Exactly solvable pieces for the spin-1/2 Heisenberg model on an eight-coordinated hexagonal net, J = (1, 1, 1)

Spins 1/2 sit on an infinite eight-coordinated hexagonal net. Its 3D cell has three sites (A1 to A3), and A1(1,1,0) is A1 shifted by (1,1,0) cells. Each cell's twelve bonds form three symmetry classes:
class 1, J₁ = 1: A1–A1(1,1,0), A2–A2(0,1,0), A3–A3(1,0,0) (making chains)
class 2, J₂ = 1: A1–A1(2,1,0), A2–A2(1,2,0), A3–A3(1,−1,0) (making chains)
class 3, J₃ = 1: A1–A2, A1–A2(0,−1,0), A1–A3, A1–A3(−1,−1,0), A2–A3(0,0,−1), A2–A3(−1,0,−1) (making a connected net)
H = Σ J Sᵢ·Sⱼ counts each bond once, with ħ = 1. Bound the ground-state energy per site, e.

Decimal bounds are rounded outwards (lower ones down, upper ones up). Gaps and percentages come from the printed numbers.

Let cₖ be the mean of ⟨S·S⟩ over class k. The classes have 1, 1 and 2 bonds per site, so e = c₁ + c₂ + 2c₃. An operator inequality on a small piece, averaged over its symmetry copies, constrains c₁, c₂ and c₃ in any state. Minimizing e under such constraints gives a lower bound. A piece's sites are numbered as listed, and a sum of spins shares its letter with its quantum number.

Single bonds allow −3/4 ≤ c₁, c₂, c₃ ≤ 1/4, so e ≥ −3, with the optimum c = (−3/4, −3/4, −3/4).

Stars.
(a) On the eight-arm star {A1, A2, A3, A2(0,−1,0), A1(1,1,0), A1(−1,−1,0), A3(−1,−1,0), A1(2,1,0), A1(−2,−1,0)}, K = S₂+…+S₉ and T = S₁+K give S₁·K = (1/2)T(T+1) − (1/2)K(K+1) − 3/8, with minimum −5/2 at (K, T) = (4, 7/2) (next −2 at (3, 5/2), then −3/2 at (2, 3/2)). Its bonds 1–5, 1–6 (class 1), 1–8, 1–9 (class 2) and 1–2, 1–3, 1–4, 1–7 (class 3) give 2c₁ + 2c₂ + 4c₃ ≥ −5/2, which the last optimum's −6 violates.
By (a), e = (1/2)(2c₁ + 2c₂ + 4c₃) ≥ −5/4, now at c = (−1/4, −1/4, −3/8).

Simplices.
(b) On the triangle {A1, A2, A2(0,−1,0)}, T = S₁+S₂+S₃ gives S₁·S₂ + S₁·S₃ + S₂·S₃ = (1/2)T(T+1) − 9/8, with minimum −3/4 at T = 1/2 (next 3/4 at 3/2). Its bonds 2–3 (class 1) and 1–2, 1–3 (class 3) give c₁ + 2c₃ ≥ −3/4, which the last optimum's −1 violates.
They gain nothing, as c = (−1/4, −1/2, −1/4) has the same energy and satisfies the earlier ones and the one inequality kept for these pieces.

Complete multipartite pieces.
(c) On the square {A1, A3(1,0,0), A3, A1(2,1,0)} (opposite corners first), K = S₁+S₂, L = S₃+S₄ and T = K+L give K·L = (1/2)T(T+1) − (1/2)L(L+1) − (1/2)K(K+1), with minimum −2 at (K, L, T) = (1, 1, 0) (next −1 at (1, 1, 1)). Its bonds 2–3 (class 1), 1–4 (class 2) and 1–3, 2–4 (class 3) give c₁ + c₂ + 2c₃ ≥ −2, which the last optimum's −5/4 satisfies.
They gain nothing, as c = (−1/4, −1/2, −1/4) still satisfies both inequalities kept for these pieces. The other is 2c₁ + 2c₂ ≥ −2, from equal weights on the square {A1, A1(1,0,0), A1(−1,−1,0), A1(2,1,0)} (opposite corners first).

Pieces with weighted inner bonds.
(d) On the 9-site piece {A1, A1(2,1,0), A1(−2,−1,0), A2, A2(0,−1,0), A3, A1(1,1,0), A1(−1,−1,0), A3(−1,−1,0)}, K = S₄+S₅, L = S₆+S₇, M = S₈+S₉, N = S₂+S₃+K+L+M and T = S₁+N give 2S₁·N + S₈·S₉ + S₆·S₇ + S₄·S₅ = T(T+1) − N(N+1) + (1/2)M(M+1) + (1/2)L(L+1) + (1/2)K(K+1) − 3, with minimum −17/4 at (K, L, M, N, T) = (0, 0, 0, 1, 1/2), (0, 0, 1, 2, 3/2), (0, 1, 1, 3, 5/2) and (1, 1, 1, 4, 7/2) (next −13/4), up to swapping like groups of sites. Its three class-1, two class-2 and six class-3 bonds, counted with their weights, give 5c₁ + 4c₂ + 10c₃ ≥ −17/4, which the last optimum's −23/4 violates.
The new optimum also rests on a piece of an earlier kind.
(e) On the two-arm star {A1, A1(2,1,0), A1(−2,−1,0)}, K = S₂+S₃ and T = S₁+K give S₁·K = (1/2)T(T+1) − (1/2)K(K+1) − 3/8, with minimum −1 at (K, T) = (1, 1/2) (next 0 at (0, 1/2), then 1/2 at (1, 3/2)). Its two bonds of class 2 give 2c₂ ≥ −1, which the last optimum's −1 just meets.
By (e) and (d), e = (1/10)(2c₂) + (1/5)(5c₁ + 4c₂ + 10c₃) ≥ −1/10 − 17/20 = −19/20, now at c = (−3/20, −1/2, −3/20).

Trial states give upper bounds.
Point the spins in a plane, with A1 at 0°, A2 at 120°, A3 at 120°, and turn them by 0°, 240° and 180° per cell along the three axes. Then c₁ = (1/12)cos 0° + (1/6)cos 120°, c₂ = (1/4)cos 120° and c₃ = (1/6)cos 120° + (1/12)cos 180°, so e ≤ −11/24 < −0.4583.
Put A3 down and A1 and A2 up, reversing with each step along the second axis. Then 2 of 3, 2 of 3 and 4 of 6 bonds are antiparallel, so c = (−1/12, −1/12, −1/12) and e ≤ −1/3 < −0.3333.
On each antiparallel bond, with i up and j down, now apply exp(−2iθ SˣᵢSʸⱼ), and write s = sin θ, u = cos θ. These gates commute, and a partner of spin S shortens a site's mean spin by u^(2S). Summing 2S over a site's partners gives m = 6 (A1) and 5 (A2, A3). With g = uᵐ⁻¹, a gated bond's ⟨S·S⟩ is multiplied by gᵢgⱼ + s(gᵢ + gⱼ), and any other's by u^(2S) for each partner that its ends don't share:
  c₁ = −(1/12)u¹⁰ − (1/6)su⁴ − (1/6)su⁵
  c₂ = −(1/12)u⁸ − (1/6)su⁴ − (1/6)su⁵
  c₃ = −(1/12)u⁸ − (1/4)su⁴ − (1/12)su⁵
At s = 0.3, c ≈ (−0.1329, −0.1380, −0.1390) and e ≤ −0.5489.
Or isolate the bond {A1, A1(1,1,0)} and the square {A2, A3(−1,1,−1), A2(0,1,0), A3(0,0,−1)}, repeated by (1,2,0), (1,0,0) and (0,0,1). Rotation-averaged ground states make all other bonds vanish. On {A2, A3(−1,1,−1), A2(0,1,0), A3(0,0,−1)}, the levels are those of (c). So e ≤ (−3/4 − 2)/6 = −11/24 < −0.4583.

Each row keeps the pieces above it, except in the last column. Gaps run from the exact fractions above to the −0.5489 of the gated state, relative to its magnitude.
pieces added | inequalities kept for these pieces (the strongest for each left side) | e ≥ | gap | e ≥ from these and single bonds
single bonds | 6 | −3.0000 | 447% | −3.0000
stars | 18 | −1.2500 | 128% | −1.2500
simplices | 1 | −1.2500 | 128% | −1.5000
complete multipartite pieces | 2 | −1.2500 | 128% | −2.0000
pieces with weighted inner bonds | 48 | −0.9500 | 73% | −0.9500
The last column also rests on:
  c₁ + 4c₂ + 4c₃ ≥ −11/4, from weights 2 (1–2, 1–3, 1–4, 1–5) and 1 (4–5) on the 5-site piece {A1, A1(2,1,0), A1(−2,−1,0), A2, A2(0,−1,0)}
  2c₁ + 4c₂ + 3c₃ ≥ −11/4, from weights 2 (1–2, 1–3, 1–4, 1–5) and 1 (4–5) on the 5-site piece {A1, A1(2,1,0), A1(−2,−1,0), A3, A1(1,1,0)}
  for simplices, e = c₂ + (c₁ + 2c₃) ≥ −3/4 − 3/4 = −3/2
  for complete multipartite pieces, e = (c₁ + c₂ + 2c₃) ≥ −2
  for pieces with weighted inner bonds, e = (1/40)(c₁ + 4c₂ + 4c₃) + (1/20)(2c₁ + 4c₂ + 3c₃) + (7/40)(5c₁ + 4c₂ + 10c₃) ≥ −11/160 − 11/80 − 119/160 = −19/20
Of the inequalities kept in all rows together, 61 aren't printed above, as no bound in the table needs them.

So −0.9500 ≤ e ≤ −0.5489. The gated state leaves slack 0.7240 in (e) and 1.6435 in (d). Multiplied by 1/10 and 1/5, that is 18% and 82% of the gap of 0.4011. With e ≤ −0.5489, single bonds and the lettered inequalities force −0.500 ≤ c₂ ≤ 0.202; c₃ ≥ −0.500.

Varying J₂ alone also uses:
  5c₁ + 10c₃ ≥ −13/4, from weights 2 (1–2, 1–3, 1–4, 1–5, 1–6, 1–7) and 1 (2–3, 4–5, 6–7) on the three-triangle windmill {A1, A2, A2(0,−1,0), A3, A1(1,1,0), A1(−1,−1,0), A3(−1,−1,0)}
The bound is then a broken line:
J₂ | optimal c | e ≥
0 to 4/5 | (−29/60, −1/4, −1/12) | −13/20 − (1/4)J₂
4/5 to 2 | (−3/20, −1/2, −3/20) | −9/20 − (1/2)J₂